Weighted cluster bounds for the depleted Kondo model on a chain with pentagons and three sites per cell at n = 1

Spin-½ electrons move on an infinite one-dimensional lattice with sites A, B and C in each cell. Each site i of kind B or C also has a localized spin ½, labelled i′. Each cell's bonds, with the far end's cell offset in brackets, are of three types:
  α: A–B
  β: B–C, C–B(1)
  γ: A–A(1)
Coordination numbers are 3 for A and B, and 2 for C.

  H = −Σ_bonds t T_ij + Σ_sites J_K S_i·S_i′,

with T_ij = Σ_σ (c†_iσ c_jσ + h.c.), n_i = n_i↑ + n_i↓ and S_i the spin at i. Here t = 1; J_K = 0 on A; J_K = −2 on B and C. There is n = 1 electron per site, and e is the ground-state energy per site. How well do clusters of 2 to 6 sites, and stars, bound e from below?

Bounds are rounded outwards (lower ones down, upper ones up), and levels are rounded down unless marked “about”. Unless stated otherwise, gaps and percentages come from the printed numbers.

Single bonds. Sharing each site's terms equally among its bonds writes H as a sum of two-site operators h.
  α, 1 per cell (1 = A, 2 = B): h = −T_12 − (2/3) S_2·S_2′. With N = 0 to 4 electrons the lowest levels are 0, −1/12 − (1/12)√145 ≥ −1.0868, −2.0179, −1/12 − (1/12)√145 ≥ −1.0868 and 0.
  β, 2 per cell (1 = B, 2 = C): h = −T_12 − (2/3) S_1·S_1′ − S_2·S_2′. The levels are 0, −5/24 − (1/24)√577 ≥ −1.2093, −2.0911, −5/24 − (1/24)√577 ≥ −1.2093 and 0.
  γ, 1 per cell (1 = A, 2 = A): h = −T_12. The levels are 0, −1, −2, −1 and 0.
The minima add, so e ≥ [−2.0179 + 2 × (−2.0911) − 2]/3 ≥ −2.7334.

Stars. Give each site its own terms and half of each of its bonds. Its neighbours then enter through a single orbital 2, with hopping ½√(Σt²).
  A: Σt² = 3 × 1², so h = −√0.75 T_12, with lowest levels 0, −0.5√3 ≥ −0.8661, −√3 ≥ −1.7321, −0.5√3 ≥ −0.8661 and 0 for N = 0 to 4.
  B: Σt² = 3 × 1², so h = −√0.75 T_12 − 2 S_1·S_1′, with lowest levels 0, −0.25 − 0.25√13 ≥ −1.1514, −1.8678, −0.25 − 0.25√13 ≥ −1.1514 and 0 for N = 0 to 4.
  C: Σt² = 2 × 1², so h = −√0.5 T_12 − 2 S_1·S_1′, with lowest levels 0, −1, −1.5678, −1 and 0 for N = 0 to 4.
So e ≥ [−1.7321 − 1.8678 − 1.5678]/3 ≥ −1.7226.

Upper bounds come from trial states. Uncorrelated sites, filled at random so as to minimize just the on-site terms, have energy −1/3. A Fermi sea among frozen local spins (hardly any net spin) gives e ≤ −1.4895. Matrix-product states of bond dimension 16, 40 and 100 give e ≤ −1.4358, −1.4851 and −1.5011. A gap is the distance from a lower bound to −1.5011, relative to the energy −1/3 + 1.5011 ≈ 1.1678 gained over the uncorrelated sites.

Anderson's clusters. Averaging a ground state over the lattice's symmetries keeps its energy and gives equivalent terms equal means. So if a cluster operator h has the same total coefficient, for each type of term, as one cell of H − μ Σ n_i, then 3e − 3μ = ⟨h⟩, which is at least the lowest level λ of h over all sectors of particle number and Sᶻ. Each bound has its own best μ, and a cluster's means refer to a mixture of the lowest states of h with the right density. Several clusters (I, II, …) may share h, and then their λ add. In equal sharing, each of them counts once for every symmetric copy that it has per cell. The table gives the lower bound on e when each total is shared equally, and when the shares are optimized. Sites are named by position, so B1 is site B of cell 1.
row | sites | shape | bonds | largest sector | equal weights | optimized | gap | seconds
(a) | A0 B0 C0; A0 B0 A1 | path; path | 1α 1β; 1α 1γ | 28 | −2.2429 | −2.1932 | 59% | 0.1
(b) | A0 B0 C0 A1 | path | 1α 1β 1γ | 104 | −2.1872 | −2.1872 | 59% | <0.1
(c) | A0 B0 C0 A1 B1 | 5-ring | 2α 2β 1γ | 650 | −1.8383 | −1.8383 | 29% | 0.3
(d) | A0 C0 A1 B1 C1 | tree | 1α 2β 1γ | 650 | −1.8745 | −1.8745 | 32% | 0.2
(e) | A0 B0 C0 A1 B1 C1 | 5-ring, one dangling site | 2α 3β 1γ | 4272 | −1.8551 | −1.7949 | 25% | 20
(f) | A0 C0 A1 B1 C1 A2 | tree | 1α 2β 2γ | 2136 | −1.6952 | −1.6952 | 17% | 0.8
With equal weights (e) loses to some smaller cluster. At equal size, optimized (f) beats (e) despite having fewer bonds.

Number the sites as listed, from 1. Row (a) has bonds α 12, β 23 in I and α 12, γ 13 in II. In its certificate, at μ = 0, h is the sum over rows of the coefficient times the average of the operators.
operators | equal share | mean at equal shares (uncertified) | optimized coefficient, rounded
T_ij on α bonds, total −1:
  I: T_12 | 1/2 | 0.54 | −0.65
  II: T_12 | 1/2 | 0.76 | −0.35
S_i·S_i′ on B, total −2:
  I: S_2·S_2′ | 1/2 | 0.08 | −2
  II: S_2·S_2′ | 1/2 | 0.22 | 0
The terms that leave no choice add −2 T_23 − 2 S_3·S_3′ on I; −T_13 on II.
With 0, 1, 2, … electrons the lowest levels are about 0.00, −2.58, −4.442, −4.460, −4.442, −2.58, 0.00 on I; 0.00, −1.06, −2.119, −2.119, −2.119, −1.06, 0.00 on II. The proved minima give e ≥ [−4.4605 − 2.1190]/3 ≥ −2.1932. Equal weights let ⟨T_12⟩ in II exceed ⟨T_12⟩ in I by 0.22, and the optimum brings both to about 0.67.

Reweighting (a) gains 0.0497, or 6.7% of its gap at equal weights. By the unrounded bounds of separate runs, reweighting only S_i·S_i′ gives 81% of that gain, only T_ij gives 6% and only n_i gives under 1%. Reweighting all but S_i·S_i′ gives 6%, all but T_ij gives 81% and all but n_i gives over 99%.

The gap 0.6921 of (a) splits among the terms of H by the difference of their uncertified means:
term | coefficient per site | mean in the bound | in the best trial state | part of the gap
T_ij on α bonds | −1/3 | 0.6660 | 0.7770 | −0.037
T_ij on β bonds | −2/3 | 1.8126 | 1.0863 | 0.484
T_ij on γ bonds | −1/3 | 1.8858 | 1.0913 | 0.265
S_i·S_i′ on B | −2/3 | 0.0927 | 0.1073 | −0.010
S_i·S_i′ on C | −2/3 | 0.1084 | 0.1240 | −0.010

Result: −1.6952 ≤ e ≤ −1.5011, a gap of 17%. The lower bound comes from row (f), by a separate certificate that is not shown.